The Neumann gap of a polyomino of 21 squares

· · · · · A ·
· · · B · C ·
· · · D E F G
· · · H I J ·
K L M N · O P
Q R S · · T ·
· · · · · U ·

With ∂ψ/∂n = 0 on the boundary of these 21 unit squares, the continuum −∇² has λ₁ = 0. Bound λ₂. How good are the upper bounds from its area and moments?

Bounds are rounded outwards (lower ones down, upper ones up). Widths and ratios come from the printed bounds.

Let m be the mean of ψ on a square. Over adjacent pairs, Σ(m − m′)² ≤ ∫|∇ψ|², and the variance within the squares is at most ∫|∇ψ|²/π². Adding the variances between and within them gives 1/λ₂ ≤ 1/a + 1/π², where a is the gap of the squares' graph Laplacian.

Dropping EI, FJ, QR and RS leaves a tree. Join every pair of squares by its path. By Cauchy–Schwarz, 21/a is at most the largest total length of the paths through one link.

link | smaller side | sizes | each side's summed distances to it | total length
HN | KLMNQRS | 7, 14 | 15, 40 | 7×14 + 14×15 + 7×40 = 588
DH | ABCDEFG | 7, 14 | 14, 41 | 7×14 + 14×14 + 7×41 = 581
MN | KLMQRS | 6, 15 | 9, 54 | 6×15 + 15×9 + 6×54 = 549
HI | IJOPTU | 6, 15 | 13, 43 | 6×15 + 15×13 + 6×43 = 543
IJ | JOPTU | 5, 16 | 8, 58 | 5×16 + 16×8 + 5×58 = 498
DE | ACEFG | 5, 16 | 8, 56 | 5×16 + 16×8 + 5×56 = 488
JO | OPTU | 4, 17 | 4, 74 | 4×17 + 17×4 + 4×74 = 432
EF | ACFG | 4, 17 | 4, 72 | 4×17 + 17×4 + 4×72 = 424
LM | KLQR | 4, 17 | 4, 70 | 4×17 + 17×4 + 4×70 = 416
OT | TU | 2, 19 | 1, 92 | 2×19 + 19×1 + 2×92 = 241
CF | AC | 2, 19 | 1, 90 | 2×19 + 19×1 + 2×90 = 237
KL | KQ | 2, 19 | 1, 88 | 2×19 + 19×1 + 2×88 = 233
TU | U | 1, 20 | 0, 111 | 20 + 111 = 131
AC | A | 1, 20 | 0, 109 | 20 + 109 = 129
KQ | Q | 1, 20 | 0, 107 | 20 + 107 = 127
OP | P | 1, 20 | 0, 94 | 20 + 94 = 114
FG | G | 1, 20 | 0, 92 | 20 + 92 = 112
LR | R | 1, 20 | 0, 90 | 20 + 90 = 110
MS | S | 1, 20 | 0, 77 | 20 + 77 = 97
BD | B | 1, 20 | 0, 68 | 20 + 68 = 88

So a ≥ 1/28 and λ₂ ≥ 0.0355. The full Laplacian has the diagonal (1, 1, 2, 3, 3, 4, 1, 3, 3, 3, 2, 3, 3, 2, 3, 1, 2, 3, 2, 2, 1). With 0.0656 taken off it, the pivots are 0.934, 0.934, 0.864, 1.86, 2.40, 2.36, 0.511, 2.24, 1.63, 0.904, 1.93, 2.42, 2.52, 0.511, 1.02, −0.048, 1.49, 2.72, 4.97, 1.07, 0.00014. Only P's is negative, so a > 0.0656 and λ₂ ≥ 0.0651. From above, try a bilinear ψ with these corner values:

  ·   ·   ·   ·   · −11 −11   ·
  ·   ·   ·  −4  −4 −10 −10   ·
  ·   ·   ·  −3  −4  −8  −9 −10
  ·   ·   ·  −1  −3  −7  −9 −10
 22  21  17   8   2  −9 −12 −14
 22  21  18  13   8 −14 −14 −13
 22  21  18  17   · −17 −17   ·
  ·   ·   ·   ·   · −18 −18   ·

Summed from A to U, ∫|∇ψ|² = (6 + 4 + 16 + 28 + 102 + 16 + 6 + 406 + 400 + 76 + 6 + 76 + 364 + 364 + 96 + 12 + 6 + 54 + 94 + 54 + 6)/6 = 1096/3, ∫ψ² = (3972 + 508 + 3088 + 286 + 1140 + 2458 + 3252 + 280 + 838 + 3118 + 16644 + 13378 + 7234 + 2344 + 5448 + 6324 + 16644 + 13716 + 9844 + 8676 + 11028)/36 = 32555/9 and ∫ψ = 0. Without its mean, ψ gives λ₂ ≤ 0.101. On triangles of diameter h, Crouzeix–Raviart elements with Liu's correction, and conforming linear ones, give these lower and upper bounds:

h | edges | lower | upper | width/upper | time
1 | 144 | 0.076 | 0.103 | 26% | 10 ms
1/2 | 540 | 0.0827 | 0.0932 | 11% | 20 ms
1/4 | 2088 | 0.0855 | 0.0897 | 4.7% | 40 ms
1/8 | 8208 | 0.0867 | 0.0884 | 1.9% | 0.3 s (also bounding λ₃ to λ₆)

From the picture's lower left corner, the centroid is (167/42, 45/14), the variances of x and y are 6131/1764 and 1457/588, and their covariance is 51/49. So 3x + 2y, less its mean, gives λ₂ ≤ 0.243, which is 2.7 times the table's 0.0884. The disc of equal area (Szegő–Weinberger) gives 1.8412²π/21 ≤ 0.508, or 5.7 times.